An off-centre donor in a parabolic well and a parallel magnetic field

The confinement has ω_x = 1, and B = 0.25 lies along z. In effective atomic units and without spin, H = ½(p + A)² + ½(x − 1)² − 1/r, with A = (0, 0.25x, 0). Enclose E, the lowest level with even parity under z → −z, in the 3D continuum.

Bounds, including intermediate ones, are rounded outwards (lower ones down, upper ones up). Gaps and percentages come from the printed numbers.

Expanded, H = H₀ − 1/r with H₀ = ½p² + 0.53125x² − x + 0.25x p_y + 0.5. Its normal modes have Ω⁴ − 1.0625Ω² = 0, or Ω = 0 and 1.0308, and motion along z is free. So its spectrum in the sector starts at E₀ ≈ 0.5154.

By the diamagnetic inequality, 0.425(p + A)² − 1/r ≥ −0.5/0.85. The rest of H is at least 0.1945, so E ≥ −0.3938. Giving 0.35p² to the attraction puts its level n = 1 at −0.5/0.7. Then H₀ − 0.35p² has Ω⁴ − 0.31875Ω² = 0, or Ω = 0 and 0.5646; and a classical minimum of −7/82, so it's at least 0.1969. Together, E ≥ −0.5174. From above, the trial function e^(−λr) with nℓ, m = 1s, 0 has ⟨H⟩ = 0.5λ² − λ + 0.5 + 0.53125/λ², and λ = 1.4 gives E ≤ 0.3511.

To prove E ≥ ε, show that H − ε has no negative eigenvalue. For a share t of the kinetic energy, write H − ε = [t(p² + λ²)/2 − 1/r] + W. The bracket is diagonal in the Sturmians, which are Coulomb functions with the common exponent λ and ⟨1/r⟩ = 1. Its entries are tλn − 1, with n = radial nodes + ℓ + 1, so only the first few are negative. If W ≥ 0, then W ≥ WP(PWP)⁻¹PW for any projector P (Aronszajn), and with P on a few Sturmians that leaves a finite matrix. For one function φ, with w = ⟨s, Wφ⟩ on each Sturmian s, the determinant changes sign, so that one negative eigenvalue is lifted, if ⟨φ, Wφ⟩ + Σw²/(tλn − 1) < 0. Sturmians left out of a table have w = 0.

Take t = 0.37, λ = 1.8 and ε = −0.21. Then H₀ − 0.185p² has Ω⁴ − 0.669375Ω² = 0, or Ω = 0 and 0.81815; and a classical minimum of −37/1942, so it's at least 0.39002. That is at least ε + tλ²/2 = 0.3894, so W ≥ 0. For the single Sturmian φ with nℓ, m = 1s, 0,
  Wφ = [1.134/r − 0.91 + 0.53125x² − x + 0.25x p_y]φ.
The table has each operator's element between s and φ at λ = 1. By scaling, w is their sum with the weights −0.91/1.8 ≈ −0.50556, 0.53125/1.8³ ≈ 0.091092, −1/1.8² ≈ −0.30864 and 0.25/1.8 ≈ 0.13889, plus 1.134 for s = φ.
s (nℓ, m) | overlap | x² | x | x p_y | w | tλn − 1 | w²/(tλn − 1)
1s, 0 | 1 | 1 | 0 | 0 | 0.7195 | −0.334 | −1.550
2s, 0 | −√2/2 | −3√2/2 | 0 | 0 | 0.1642 | 0.332 | 0.08121
2p, 1 | 0 | 0 | −1 | 0 | 0.3086 | 0.332 | 0.2868
2p, −1 | 0 | 0 | 1 | 0 | −0.3086 | 0.332 | 0.2868
3s, 0 | 0 | √3 | 0 | 0 | 0.1578 | 0.998 | 0.02495
3p, 1 | 0 | 0 | 1/2 | 0 | −0.1543 | 0.998 | 0.02386
3p, −1 | 0 | 0 | −1/2 | 0 | 0.1543 | 0.998 | 0.02386
3d, 2 | 0 | 3/2 | 0 | 1/2 | 0.2061 | 0.998 | 0.04256
3d, 0 | 0 | −√6/2 | 0 | 0 | −0.1116 | 0.998 | 0.01248
3d, −2 | 0 | 3/2 | 0 | −1/2 | 0.06719 | 0.998 | 0.0045
4s, 0 | 0 | −1/2 | 0 | 0 | −0.04555 | 1.664 | 0.0012
4d, 2 | 0 | −√6/4 | 0 | 0 | −0.05578 | 1.664 | 0.0019
4d, 0 | 0 | 1/2 | 0 | 0 | 0.04555 | 1.664 | 0.0012
4d, −2 | 0 | −√6/4 | 0 | 0 | −0.05578 | 1.664 | 0.0019
The last column and ⟨φ, Wφ⟩ = 0.7195 add up to −0.037 < 0. That lifts the bracket's only negative entry, so E ≥ −0.21.

Now P takes all Sturmians with n ≤ N. The upper bound is Rayleigh–Ritz's in the same shells, with its own λ, and both are checked in interval arithmetic.
N | functions | λ | t | lower | upper | gap/binding | seconds, given λ
1 | 1 | 1.8 | 0.37 | −0.21 | 0.36 | 1.0 | 0.04
2 | 4 | 1.6 | 0.37 | −0.101 | 0.033 | 0.24 | 0.03
3 | 10 | 1.2 | 0.53 | −0.082 | 0.005 | 0.16 | 0.02
5 | 35 | 1.5 | 0.38 | −0.0493 | −0.0322 | 0.031 | 0.04
7 | 84 | 2.5 | 0.16 | −0.0431 | −0.0382 | 0.0088 | 0.09
10 | 220 | 2.5 | 0.16 | −0.04018 | −0.03970 | 8.6e-4 | 0.4
14 | 560 | 2.5 | 0.16 | −0.039846 | −0.039817 | 5.2e-5 | 2
With E₀ ≈ 0.5153882, the binding energy obeys 0.555205 ≤ E₀ − E ≤ 0.555235, and relative gaps use its lower end. The earlier lower bounds fall short of the best upper one by 64% (diamagnetic inequality), 86% (shared kinetic energy) and 31% (one-function projection). For a host like GaN (mass 0.22, permittivity 9.5) the energy unit is 66.3 meV, so this level lies about 36.8 meV below E₀ at 31.5 T.

Perturbation theory from −1/2 adds 33/32 at first order, and −1.011 (ℓ = 0), −2.25 (ℓ = 1) and −1469/1536 (ℓ = 2) at second order. Its total, −3.69, is below the best lower bound by 657% of the binding energy.

Keeping only the lowest angular momenta, at N = 10 and the same λ, with t searched afresh:
max ℓ | its weight in ψ at N = 14 (uncertified) | lower | upper
0 | 0.7676 | −0.28 | 0.32
1 | 0.1960 | −0.089 | 0.010
2 | 0.0194 | −0.076 | −0.009
3 | 0.0132 | −0.0494 | −0.0318
4 | 0.0018 | −0.0470 | −0.0349

The best Ritz function's moments (uncertified), with the first trial's in brackets, are ⟨1/r⟩ ≈ 0.936 (1.40), ⟨x²⟩ ≈ 0.914 (0.510), ⟨y²⟩ ≈ 1.05 (0.510), ⟨z²⟩ ≈ 1.07 (0.510), ⟨x⟩ ≈ 0.670 (0) and ⟨L_z⟩ ≈ −0.0741 (0).

Varying a factor on the confining frequencies:
factor | E₀ | binding at least | at most
0.3 | 0.1953 | 0.60932 | 0.60938
0.7 | 0.3717 | 0.58265 | 0.58268
1 | 0.5154 | 0.55520 | 0.55524
1.4 | 0.7111 | 0.52389 | 0.52480